Concavity in a coupling for the quantum dimer model on a graph of eight sites and twelve bonds

The bonds ⟨ij⟩ are 1–2, 1–3, 2–4, 3–4, 3–5, 3–6, 4–5, 4–6, 5–6, 5–7, 6–8, 7–8. The states are the coverings of all sites by disjoint bonds. Each way of re-pairing two dimers has amplitude −t, and adds v to the energy of the covering that allows it. Bound the lowest eigenvalue E(v) over the whole range given, and at its midpoint the ground-state mean O of dH/dv, which is the number of possible re-pairings.
  (a) t = 1; −5 ≤ v ≤ 1
  (b) t = 1; −2 ≤ v ≤ 0
  (c) t = 1; −4 ≤ v ≤ 2
  (d) t = 2; 0 ≤ v ≤ 2

Bounds are rounded outwards (lower ones down, upper ones up). Percentages come from the rounded numbers as printed.

(a) No off-diagonal element is positive, so by Perron–Frobenius some ground state is nonnegative and has every symmetry. Up to the site permutations (1 7 2 8)(3 5 4 6) and (1 2)(3 4), the amplitudes (with their weights) are ψ₁ on [1–2 3–4 5–6 7–8] (1), ψ₂ on [1–2 3–4 5–7 6–8] (2), ψ₃ on [1–2 3–5 4–6 7–8] (2), ψ₄ on [1–3 2–4 5–7 6–8] (1). The weight w counts the configurations that share an amplitude. H is symmetric for the squared norm Σ wψ², and ⟨H⟩ = Σ wψ(Hψ)/Σ wψ². On the amplitudes, H acts as
  (Hψ)₁ = 4vψ₁ − 2ψ₂ − 2ψ₃
  (Hψ)₂ = −ψ₁ + 2vψ₂ − ψ₄
  (Hψ)₃ = −ψ₁ + (−1 + 2v)ψ₃
  (Hψ)₄ = −2ψ₂ + 2vψ₄

For any positive ψ, the lowest level is a weighted average of the entry-by-entry ratios Hψ/ψ, as the overlap of ψ with that nonnegative ground state shows. So the least ratio is a lower bound (Barta). Barta's bound at the two ends:
  at v = −5, ψ = (47, 5, 5, 1) gives Hψ = (−960, −98, −102, −20) and E ≥ −960/47 ≥ −20.43
  at v = 1, ψ = (1, 1, 1, 1) gives Hψ = (0, 0, 0, 0) and E ≥ 0
A minimum of linear functions is concave, so in between E lies above the chord through these bounds: E ≥ −3.405 + 3.405v.

The trial state (15, 3, 4, 1) gives
  E ≤ [−210 − 96 − 152 − 6 + (900 + 36 + 64 + 2)v]/(225 + 18 + 32 + 1) = (−464 + 1002v)/276,
so −10.215 ≤ E(−2) ≤ −8.94. The midpoint's ground state is a trial state at both ends, so E(midpoint ± s) ≤ E(midpoint) ± sO. Thus (8.94)/3 ≤ O ≤ (−8.94 + 20.43)/3, or 2.980 ≤ O ≤ 3.830. Numerically (uncertified) E(−2) ≈ −8.947 and O ≈ 3.622, so the range is 23% of |O|.

(b) Now
  (Hψ)₁ = 4vψ₁ − 2ψ₂ − 2ψ₃
  (Hψ)₂ = −ψ₁ + 2vψ₂ − ψ₄
  (Hψ)₃ = −ψ₁ + (−1 + 2v)ψ₃
  (Hψ)₄ = −2ψ₂ + 2vψ₄

Barta's bound at the two ends:
  at v = −2, ψ = (54, 12, 14, 5) gives Hψ = (−484, −107, −124, −44) and E ≥ −242/27 ≥ −8.97
  at v = 0, ψ = (51, 30, 34, 24) gives Hψ = (−128, −75, −85, −60) and E ≥ −128/51 ≥ −2.51
The chord gives E ≥ −2.51 + 3.23v.

The trial state (15, 5, 6, 3) gives
  E ≤ [−330 − 180 − 252 − 30 + (900 + 100 + 144 + 18)v]/(225 + 50 + 72 + 9) = (−792 + 1162v)/356,
so −5.740 ≤ E(−1) ≤ −5.48. The ends then give (−2.51 + 5.48) ≤ O ≤ (−5.48 + 8.97), or 2.970 ≤ O ≤ 3.490. Numerically E(−1) ≈ −5.489 and O ≈ 3.253, so the range is 16% of |O|.

(c) Now
  (Hψ)₁ = 4vψ₁ − 2ψ₂ − 2ψ₃
  (Hψ)₂ = −ψ₁ + 2vψ₂ − ψ₄
  (Hψ)₃ = −ψ₁ + (−1 + 2v)ψ₃
  (Hψ)₄ = −2ψ₂ + 2vψ₄

Barta's bound at the two ends:
  at v = −4, ψ = (57, 7, 8, 2) gives Hψ = (−942, −115, −129, −30) and E ≥ −314/19 ≥ −16.53
  at v = 2, ψ = (33, 52, 43, 59) gives Hψ = (74, 116, 96, 132) and E ≥ 29/13 ≥ 2.23
The chord gives E ≥ −4.026 + 3.126v, with its left end kept and its slope rounded down.

The trial state (15, 5, 6, 3) gives
  E ≤ [−330 − 180 − 252 − 30 + (900 + 100 + 144 + 18)v]/(225 + 50 + 72 + 9) = (−792 + 1162v)/356,
so −7.152 ≤ E(−1) ≤ −5.48. The ends then give (2.23 + 5.48)/3 ≤ O ≤ (−5.48 + 16.53)/3, or 2.570 ≤ O ≤ 3.684. Numerically E(−1) ≈ −5.489 and O ≈ 3.253, so the range is 34% of |O|.

(d) Now
  (Hψ)₁ = 4vψ₁ − 4ψ₂ − 4ψ₃
  (Hψ)₂ = −2ψ₁ + 2vψ₂ − 2ψ₄
  (Hψ)₃ = −2ψ₁ + (−2 + 2v)ψ₃
  (Hψ)₄ = −4ψ₂ + 2vψ₄

Barta's bound at the two ends:
  at v = 0, ψ = (51, 30, 34, 24) gives Hψ = (−256, −150, −170, −120) and E ≥ −256/51 ≥ −5.02
  at v = 2, ψ = (1, 1, 1, 1) gives Hψ = (0, 0, 0, 0) and E ≥ 0
The chord gives E ≥ −5.02 + 2.51v.

The trial state (13, 10, 11, 9) gives
  E ≤ [−1092 − 880 − 1056 − 360 + (676 + 400 + 484 + 162)v]/(169 + 200 + 242 + 81) = (−3388 + 1722v)/692,
so −2.510 ≤ E(1) ≤ −2.4. The ends then give (2.4) ≤ O ≤ (−2.4 + 5.02), or 2.400 ≤ O ≤ 2.620. Numerically E(1) ≈ −2.408 and O ≈ 2.493, so the range is 8.8% of |O|.